An off-centre donor in a parabolic well and a perpendicular magnetic field

The confinement has ω_z = 1, and B = 3 lies along z. In effective atomic units and without spin, H = ½(p + A)² + ½(z − 0.5)² − 1/r, with A = (−1.5y, 1.5x, 0). Enclose E, the lowest level with L_z = m = −3, in the 3D continuum.

Bounds, including intermediate ones, are rounded outwards (lower ones down, upper ones up). Gaps and percentages come from the printed numbers.

In this sector H = H₀ − 1/r with H₀ = ½p² + 1.125ρ² + ½z² − ½z − 4.375, where ρ² = x² + y². Its transverse frequency is 1.5. Its spectrum in the sector starts at E₀ = 4·1.5 + 0.5·1 − 4.5 = 2.

Dropping the harmonic terms leaves the Coulomb level n = 4, so E ≥ −1/32 − 4.5. By the diamagnetic inequality, 0.255(p + A)² − 1/r ≥ −0.5/0.51. The rest of H is at least 1.0849, so E ≥ 0.1045. The tangent 1.125ρ² ≥ 4.4237 − 4.34875/ρ² turns |m| = 3 into 0.55 and n into 1.55, so dropping the well in z, E ≥ −0.2845. Giving 0.0475p² to the attraction puts its level n = 4 at −0.03125/0.095. Then H₀ − 0.0475p² starts at 6.5·√0.905 − 4.5 ≥ 1.6835. Together, E ≥ 1.3545. From above, the trial function r³ e^(−λr) with nℓ = 4f has ⟨H⟩ = 0.5λ² − 0.25λ − 4.375 + 23.75/λ², and λ = 2.7 gives E ≤ 1.8529.

To prove E ≥ ε, show that H − ε has no negative eigenvalue. For a share t of the kinetic energy, write H − ε = [t(p² + λ²)/2 − 1/r] + W. The bracket is diagonal in the Sturmians, which are Coulomb functions with the common exponent λ and ⟨1/r⟩ = 1. Its entries are tλn − 1, with n = radial nodes + ℓ + 1, so only the first few are negative. If W ≥ 0, then W ≥ WP(PWP)⁻¹PW for any projector P (Aronszajn), and with P on a few Sturmians that leaves a finite matrix. For one function φ, with w = ⟨s, Wφ⟩ on each Sturmian s, the determinant changes sign, so that one negative eigenvalue is lifted, if ⟨φ, Wφ⟩ + Σw²/(tλn − 1) < 0. Sturmians left out of a table have w = 0.

Take t = 0.0792, λ = 3 and ε = 1.38. Then H₀ − 0.0396p² starts at 6.5·√0.9208 − 4.5 ≥ 1.7372. That is at least ε + tλ²/2 = 1.7364, so W ≥ 0. For the single Sturmian φ with nℓ = 4f,
  Wφ = [11.0496/r − 10.255 + 1.125ρ² + ½z² − ½z]φ.
The table has each operator's element between s and φ at λ = 1. By scaling, w is their sum with the weights −10.255/3 ≈ −3.41833, 1.125/3³ ≈ 0.0416667, 0.5/3³ ≈ 0.0185185 and −0.5/3² ≈ −0.0555556, plus 11.0496 for s = φ.
s (nℓ) | overlap | ρ² | z² | z | w | tλn − 1 | w²/(tλn − 1)
4f | 4 | 80 | 10 | 0 | 0.8948 | −0.0496 | −16.14
5f | −√2 | −60√2 | −15√2/2 | 0 | 1.102 | 0.188 | 6.460
5g | 0 | 0 | 0 | 5√2 | −0.3928 | 0.188 | 0.8207
6f | 0 | 40 | 5 | 0 | 1.759 | 0.4256 | 7.270
6g | 0 | 0 | 0 | −√5 | 0.1242 | 0.4256 | 0.03624
6h | 0 | −8√5 | 8√5 | 0 | −0.4141 | 0.4256 | 0.4029
7f | 0 | −4√30/3 | −√30/6 | 0 | −0.3212 | 0.6632 | 0.1556
7h | 0 | 4√15/3 | −4√15/3 | 0 | 0.1195 | 0.6632 | 0.02153
The last column and ⟨φ, Wφ⟩ = 0.8948 add up to −0.078 < 0. That lifts the bracket's only negative entry, so E ≥ 1.38.

Now P takes all Sturmians with n ≤ N. The upper bound is Rayleigh–Ritz's in the same shells, with its own λ, and both are checked in interval arithmetic.
N | functions | λ | t | lower | upper | gap/binding | seconds, given λ
4 | 1 | 2.9 | 0.0823 | 1.380 | 1.86 | 0.79 | 0.03
5 | 3 | 4 | 0.0545 | 1.384 | 1.59 | 0.34 | 0.03
6 | 6 | 3 | 0.078 | 1.3899 | 1.469 | 0.13 | 0.02
8 | 15 | 4 | 0.0537 | 1.3932 | 1.4032 | 0.017 | 0.03
10 | 28 | 4 | 0.05361 | 1.39448 | 1.39545 | 0.0016 | 0.05
13 | 55 | 5 | 0.03835 | 1.394637 | 1.394716 | 1.3e-4 | 0.07
17 | 105 | 5 | 0.03835 | 1.3947013 | 1.39470281 | 2.5e-6 | 0.1
23 | 210 | 6 | 0.028 | 1.39470276077 | 1.39470276108 | 5.1e-10 | 0.1
The binding energy obeys 0.60529723892 ≤ E₀ − E ≤ 0.60529723923, and relative gaps use its lower end. The earlier lower bounds fall short of the best upper one by 979% (free atom), 213% (diamagnetic inequality), 277% (tangent), 6.6% (shared kinetic energy) and 2.4% (one-function projection). For a host like GaN (mass 0.22, permittivity 9.5) the energy unit is 66.3 meV, so this level lies about 40.1 meV below E₀ at 378 T.

Keeping only the lowest angular momenta, at N = 13 and the same λ, with t searched afresh:
max ℓ | its weight in ψ at N = 23 (uncertified) | lower | upper
3 | 0.8803 | 1.365 | 1.54
4 | 0.0839 | 1.3908 | 1.466
5 | 0.0303 | 1.3943 | 1.411
6 | 0.0044 | 1.39461 | 1.3995
7 | 0.0010 | 1.39461 | 1.39568

The best Ritz function's moments (uncertified), with the first trial's in brackets, are ⟨1/r⟩ ≈ 0.616 (0.675), ⟨ρ²⟩ ≈ 2.56 (2.74), ⟨z²⟩ ≈ 0.645 (0.343) and ⟨z⟩ ≈ 0.424 (0).

Other levels, bounded the same way:
sector | level | lower | upper | level − E ≥ | ≤
m = 0 | 1 | 0.59828 | 0.59838 | −0.79643 | −0.79632
m = −1 | 1 | 1.12068 | 1.12069 | −0.27403 | −0.27401
m = −2 | 1 | 1.29704 | 1.29705 | −0.09767 | −0.09765

Varying a factor on the confining frequencies:
factor | E₀ | binding at least | at most
0.3 | 1.65 | 0.56083 | 0.56084
0.7 | 1.85 | 0.59395 | 0.59396
1 | 2 | 0.60529 | 0.60530
1.4 | 2.2 | 0.61416 | 0.61418